Where Temple's bound loses for ¹Σg⁺, ³Σu⁺ and ¹Σu⁺ in O₂¹⁴⁺ at R = 1 bohr

Two electrons move in the continuum around fixed nuclei: O(1) and O(2) are a distance R apart, where R = 1. In atomic units Ĥ = h₁ + h₂ + 1/r₁₂, with h = −∇²/2 − 8/r_O(1) − 8/r_O(2). Energies omit the nuclear repulsion, 64/1 = 64. The point group is D∞h, of whose rotations about the z axis only multiples of 45° are used to sort the states. In each of the sectors ¹Σg⁺ (totally symmetric), ³Σu⁺ (transforming like z) and ¹Σu⁺, the levels are E₀ ≤ E₁ ≤ …, with each multiplet counted once. How is a trial function's residual spread over kinetic energy, and what does weighting it gain?

Bounds are rounded outwards (lower ones and ρ down, upper ones up), and gaps and percentages come from the printed numbers. Gaps, w and w·m are rounded up, and shares of ‖r‖² down.

Certified lower bounds on the levels of h include −40.166 (1σg), −39.912 (1σu), −19.105 (2σg) and −14.194 (3σg). Their sums bound the levels of Ĥ, as the repulsion is positive. Bazley's projection, 1/r₁₂ ≥ (Q r₁₂ Q)⁻¹ with Q spanned by the pairs of 25 orbitals, restores part of it:

sector | some low configurations without repulsion | Bazley's E₀ ≥ | Bazley's E₁ ≥
¹Σg⁺ | (1σg)² −80.332, (1σu)² −79.824, 1σg 2σg −59.271 | −79.083 | −75.764
³Σu⁺ | 1σg 1σu −80.078, 1σu 2σg −59.017, 1σu 3σg −54.106 | −79.061 | −57.393
¹Σu⁺ | 1σg 1σu −80.078, 1σu 2σg −59.017, 1σu 3σg −54.106 | −75.788 | −57.203

For a normalized ψ of K symmetrized correlated Gaussians, λ = ⟨Ĥ⟩ is an upper bound and r = (Ĥ − λ)ψ is the residual. If λ < ρ ≤ E₁, then (Ĥ − E₀)(Ĥ − ρ) ≥ 0, which gives Temple's E₀ ≥ λ − ‖r‖²/(ρ − λ). Even with half its kinetic energy, h is certified to stay above −84. So with T the electrons' kinetic energy and any s > 0, Ĥ + c ≥ (T + s)/2 for c = 168 + s/2. Dividing the product by Ĥ + c discounts the residual's short wavelengths, and gives the weighted bound E₀ ≥ λ − μ(ρ + c)/(ρ − λ) for a certified μ ≥ 2⟨r|(T + s)⁻¹|r⟩. Both norms are rounded up far enough to cover the rounding of λ.

Both norms come from m(t) = ⟨r|exp(−tT)|r⟩, in which kinetic energies above about 1/t are damped: ‖r‖² = m(0), and μ must be at least 2∫exp(−st)m(t)dt over t > 0. That integrand is convex, so trapezoids overestimate it, and any μ ≥ Σ w·m will do. The weight w is exp(−st) times the lengths of the intervals beside t, with 2/s for the unbounded one. Each sector's first table has m for several bases, and that sum for the largest, all rounded up. Its second compares some smaller bases' gaps with their error, estimated by the height δ of their λ above the best one.

¹Σg⁺ has ρ = −75.77, s = 50 and c = 193:

t | m, K = 8 | m, K = 32 | m, K = 128 | w | w·m
0 | 477 | 112 | 19.7 | 1.00×10⁻⁸ | 1.97×10⁻⁷
1×10⁻⁸ | not computed | not computed | 5.80 | 5.00×10⁻⁸ | 2.90×10⁻⁷
5×10⁻⁸ | not computed | not computed | 1.15 | 1.90×10⁻⁷ | 2.19×10⁻⁷
2×10⁻⁷ | not computed | not computed | 0.201 | 9.50×10⁻⁷ | 1.91×10⁻⁷
1×10⁻⁶ | not computed | 14.5 | 0.0389 | 4.80×10⁻⁶ | 1.87×10⁻⁷
5×10⁻⁶ | 178 | 3.76 | 0.0134 | 1.90×10⁻⁵ | 2.55×10⁻⁷
2×10⁻⁵ | 72.5 | 1.30 | 0.00559 | 9.50×10⁻⁵ | 5.32×10⁻⁷
0.0001 | 23.9 | 0.322 | 0.00188 | 0.000478 | 8.99×10⁻⁷
0.0005 | 5.65 | 0.0760 | 0.000478 | 0.00186 | 8.90×10⁻⁷
0.002 | 1.10 | 0.0184 | 0.000104 | 0.00860 | 8.95×10⁻⁷
0.01 | 0.217 | 0.00359 | 1.03×10⁻⁵ | 0.0292 | 3.01×10⁻⁷

The sum is at most 4.86×10⁻⁶. With μ = 4.86×10⁻⁶ and λ = −79.076061 the gap is 4.86×10⁻⁶·117.23/3.306061 ≤ 0.000173, against Temple's 19.7/3.306061 ≤ 5.96. So E₀ ∈ [−79.076234, −79.076061].

K | λ | δ | ‖r‖² | μ | Temple gap/δ | weighted gap/δ
2 | −77.673 | 1.40 | 2210 | 2.91 | 830 | 128
4 | −78.745 | 0.331 | 1480 | 0.713 | 1503 | 85
8 | −79.041 | 0.0351 | 477 | 0.0504 | 4155 | 51

³Σu⁺ has ρ = −57.4, s = 50 and c = 193:

t | m, K = 4 | m, K = 16 | m, K = 64 | w | w·m
0 | 1480 | 202 | 29.7 | 5.00×10⁻⁸ | 1.49×10⁻⁶
5×10⁻⁸ | not computed | not computed | 4.71 | 2.00×10⁻⁷ | 9.42×10⁻⁷
2×10⁻⁷ | not computed | not computed | 1.07 | 9.50×10⁻⁷ | 1.02×10⁻⁶
1×10⁻⁶ | not computed | 64.9 | 0.237 | 4.80×10⁻⁶ | 1.14×10⁻⁶
5×10⁻⁶ | not computed | 16.7 | 0.0694 | 1.90×10⁻⁵ | 1.32×10⁻⁶
2×10⁻⁵ | 867 | 5.14 | 0.0218 | 9.50×10⁻⁵ | 2.08×10⁻⁶
0.0001 | 414 | 1.51 | 0.00490 | 0.000478 | 2.35×10⁻⁶
0.0005 | 84.8 | 0.326 | 0.00112 | 0.00186 | 2.09×10⁻⁶
0.002 | 19.4 | 0.0798 | 0.000274 | 0.00860 | 2.36×10⁻⁶
0.01 | 2.45 | 0.0185 | 4.16×10⁻⁵ | 0.0292 | 1.22×10⁻⁶

The sum is at most 1.61×10⁻⁵. With μ = 1.61×10⁻⁵ and λ = −79.0566455 the gap is 1.61×10⁻⁵·135.6/21.6566455 ≤ 0.0001009, against Temple's 29.7/21.6566455 ≤ 1.38. So E₀ ∈ [−79.0567464, −79.0566455].

K | λ | δ | ‖r‖² | μ | Temple gap/δ | weighted gap/δ
1 | −72.968 | 6.09 | 2540 | 10.6 | 27 | 15
2 | −77.672 | 1.38 | 2210 | 2.90 | 79 | 14
4 | −78.742 | 0.315 | 1480 | 0.708 | 220 | 14
8 | −79.035 | 0.0216 | 471 | 0.0471 | 1008 | 14
16 | −79.0549 | 0.00175 | 202 | 0.00389 | 5330 | 14

¹Σu⁺ has ρ = −57.21, s = 50 and c = 193:

t | m, K = 8 | m, K = 32 | m, K = 128 | w | w·m
0 | 464 | 81.6 | 19.2 | 5.00×10⁻⁸ | 9.60×10⁻⁷
5×10⁻⁸ | not computed | not computed | 1.36 | 2.00×10⁻⁷ | 2.72×10⁻⁷
2×10⁻⁷ | not computed | not computed | 0.247 | 9.50×10⁻⁷ | 2.35×10⁻⁷
1×10⁻⁶ | not computed | 9.80 | 0.0512 | 4.80×10⁻⁶ | 2.46×10⁻⁷
5×10⁻⁶ | not computed | 3.51 | 0.0204 | 1.90×10⁻⁵ | 3.88×10⁻⁷
2×10⁻⁵ | 76.3 | 1.12 | 0.00826 | 9.50×10⁻⁵ | 7.85×10⁻⁷
0.0001 | 25.3 | 0.310 | 0.00231 | 0.000478 | 1.11×10⁻⁶
0.0005 | 7.63 | 0.0843 | 0.000574 | 0.00186 | 1.07×10⁻⁶
0.002 | 2.08 | 0.0215 | 0.000158 | 0.00860 | 1.36×10⁻⁶
0.01 | 0.335 | 0.00321 | 2.33×10⁻⁵ | 0.0292 | 6.81×10⁻⁷

The sum is at most 7.11×10⁻⁶. With μ = 7.11×10⁻⁶ and λ = −75.2480518 the gap is 7.11×10⁻⁶·135.79/18.0380518 ≤ 0.0000536, against Temple's 19.2/18.0380518 ≤ 1.07. So E₀ ∈ [−75.2481054, −75.2480518].

K | λ | δ | ‖r‖² | μ | Temple gap/δ | weighted gap/δ
2 | −73.880 | 1.37 | 2040 | 2.80 | 89 | 17
4 | −74.914 | 0.334 | 1400 | 0.729 | 237 | 17
8 | −75.215 | 0.0331 | 464 | 0.0707 | 779 | 16
16 | −75.2436 | 0.00445 | 242 | 0.00928 | 3016 | 16
32 | −75.24770 | 0.000352 | 81.6 | 0.000886 | 12852 | 19

At most 2.72 m(t) of ‖r‖² can lie at kinetic energies T < 1/t, so the rest lies higher. That share is shown for the largest basis, using a lower bound on its ‖r‖². The table also gives the factors by which the error and the two norms fall as K grows, and the enclosure's width relative to the ionization energy (the ion's ground energy, from a separate trial function, less this level's upper bound: −40.164 + 79.076 = 38.912 for ¹Σg⁺, −40.164 + 79.056 = 38.892 for ³Σu⁺, −40.164 + 75.248 = 35.084 for ¹Σu⁺).

sector | share of ‖r‖² | K | δ falls by | μ by | ‖r‖² by | width | seconds for the largest basis
¹Σg⁺ | 1 − 2.72·1.15/19.6 ≥ 84% at T > 20000000 | 2 → 8 | 40 | 58 | 4.6 | 0.00044% | 15
³Σu⁺ | 1 − 2.72·1.07/29.5 ≥ 90% at T > 5000000 | 4 → 16 | 180 | 182 | 7.3 | 0.00026% | 5.6
¹Σu⁺ | 1 − 2.72·1.36/19.1 ≥ 80% at T > 20000000 | 8 → 32 | 94 | 80 | 5.7 | 0.00015% | 15